Local-energy lower bounds in the S sector of (π⁻, μ⁻, K⁺)

Particle 1 is a pion of mass 1.321, 2 is a muon of mass 1, and 3 is a kaon of mass 4.672, idealized as nonrelativistic point charges in continuous space. With ħ, e and the muon's mass set to 1,
H = p₁²/2.642 + p₂²/2 + p₃²/9.344 − 1/r₁ − 1/r₂ + 1/r₁₂,
where r₁ and r₂ are measured from particle 3 and p₃ = −p₁ − p₂.
The S sector has L = 0 and even parity. Its continuum starts at E∞ = −0.51491006…, the 1s energy of (π⁻, K⁺), whose reduced mass is about 1.030. Bound the bottom E₁ of its spectrum from below without knowing any higher level, with gaps relative to |E∞|.

Bounds are rounded outwards (lower ones down, upper ones up). Gaps come from the printed numbers, as does the final percentage, which is rounded up.

Barta's inequality. Take φ = exp(−S), which needn't be normalizable. Writing ψ = φf gives ⟨H⟩ = ∫ |φ|² Σᵢ|∇ᵢf|²/(2mᵢ) + ⟨Hφ/φ⟩, so E₁ is at least the infimum of the local energy Hφ/φ = V + Σᵢ(ΔᵢS − |∇ᵢS|²)/(2mᵢ). The poles of the potential V cancel if S's slope in each distance is exactly that pair's reduced mass times its attraction, here 1.0298201 × 1, (584/709) × 1 and −(1321/2321) × 1. That gives S₀ ≈ 1.02982r₁ + 0.823695r₂ − 0.569151r₁₂ and, with θᵢ the angle at particle i,
Hφ/φ ≈ −1.211 + 0.444 cos θ₁ + 0.469 cos θ₂ − 0.182 cos θ₃.
This is least on a straight line, since a stationary triangle would need all three cosines' coefficients to share a strict sign. With particle 1, 2 or 3 in the middle it is −1.368, −1.418 or −0.116, so E₁ ≥ −1.42. Dropping the repulsion and p₃² gives −1.1605, which is better. From above, 126 Hylleraas terms reach only −0.514857, so the bound is E₁ ≤ E∞ ≤ −0.51491.

Cubic corrections. Take S = S₀ + P/(ℓ² + r₁² + r₂²) with ℓ = 4, where the cubic P leaves those slopes unchanged wherever two particles meet. Hφ/φ is concave in P, so the best P solves a convex problem. Its terms were dropped one at a time, always the one least missed on a sample of triangles. The table admits them in the reverse order, and gives the best bound so far:
term added | E₁ ≥ | gap/|E∞|
r₁(r₂² − r₁₂²) | −1.42 | 1.8
r₁₂² | −1.37 | 1.7
r₂(r₁² − r₁₂²) | −1.061 | 1.1
r₁³ | −1.046 | 1.0
r₂³ | −0.879 | 0.71
r₁₂³ | −0.862 | 0.67
[r₁r₂(r₁ + r₂ − r₁₂) + r₁₂(r₁² + r₂²)/2] | −0.779 | 0.51
r₂² | −0.758 | 0.47
r₁² | −0.742 | 0.44
r₁₂(r₁² − r₂²) | −0.733 | 0.42
With all the terms, ℓ = 0.4 gives −0.874, ℓ = 1 gives −0.803 and ℓ = 9 gives −0.89.

Certificates. Clearing denominators turns Hφ/φ − E into a polynomial of degree 11, and its Bernstein coefficients are checked to be nonnegative on boxes of size and shape that cover all triangles, however large. With P's coefficients rounded, which can cost a little,
P = 1.4r₁₂² − 0.31r₁(r₂² − r₁₂²) − 0.3r₂(r₁² − r₁₂²) proves E₁ ≥ −1.077;
P = 2r₁₂² − 0.38r₁³ − 0.37r₂³ − 0.12r₁(r₂² − r₁₂²) − 0.13r₂(r₁² − r₁₂²) proves E₁ ≥ −0.882;
P = 1.12r₁² + 0.888r₂² + 1.54r₁₂² − 0.856r₁³ − 0.747r₂³ − 0.436r₁₂³ − 0.641r₁(r₂² − r₁₂²) − 0.673r₂(r₁² − r₁₂²) + 0.705[r₁r₂(r₁ + r₂ − r₁₂) + r₁₂(r₁² + r₂²)/2] proves E₁ ≥ −0.743. On a few triangles, the local energy of S₀ compares as follows with that for the last P, whose three parts use the unrounded slopes:
r₁, r₂, r₁₂ | Hφ/φ for S₀ | S's three slopes | V | terms linear in S | quadratic term | Hφ/φ
1, 2, 1 | −1.37 | 1.02, 0.631, −0.279 | −0.50 | 0.92 | −0.99 | −0.57
1, 2, 2 | −0.74 | 1.04, 0.689, −0.130 | −1.00 | 1.26 | −0.77 | −0.51
1, 2, 3 | −0.12 | 1.12, 0.795, −0.105 | −1.17 | 1.46 | −0.64 | −0.35
1, 5, 6 | −0.12 | 1.13, 0.299, 0.0286 | −1.03 | 1.13 | −0.64 | −0.54
2, 1, 1 | −1.42 | 0.814, 0.812, −0.282 | −0.50 | 0.91 | −0.99 | −0.58
2, 3, 4 | −0.45 | 0.939, 0.541, 0.0568 | −0.58 | 0.50 | −0.64 | −0.72
3, 4, 5 | −0.57 | 0.769, 0.384, 0.143 | −0.38 | 0.22 | −0.49 | −0.65
5, 2, 4 | −1.07 | 0.270, 0.794, 0.119 | −0.4500 | 0.5173 | −0.4528 | −0.3855

What holds the cubic bound down at ℓ = 4. The dual optimum (uncertified) is a distribution over the triangles where Hφ/φ is least. Each row merges nearby triangles and shows the heaviest:
weight | r₁, r₂, r₁₂
50% | 2.39, 3.07, 4.73
23% | 0.857, 0.857, ≈ 0 (flat)
7% | infinitely large, as 1.00 : ≈ 0 : 1.00 (flat)
6% | infinitely large, as ≈ 0 : 1.00 : 1.00 (flat)
5% | ≈ 0, 2.19, 2.19 (flat)
5% | infinitely large, as 1.00 : 1.00 : ≈ 0 (flat)
4% | all others

Higher degrees. Take S = S₀ + P/(ℓ² + r₁² + r₂²)ⁿ, with P of degree 2n + 1 and ℓ from a coarse scan:
n | coefficients | ℓ | E₁ ≥ | gap/|E∞| | seconds
1 | 10 | 4 | −0.733 | 0.42 | 0.7
2 | 40 | 2 | −0.5437 | 0.056 | 7
3 | 98 | 2 | −0.51845 | 0.0069 | 60
So −0.51845 ≤ E₁ ≤ −0.51491. That doesn't decide whether the μ⁻ binds, but any binding is under 0.69% of |E∞|.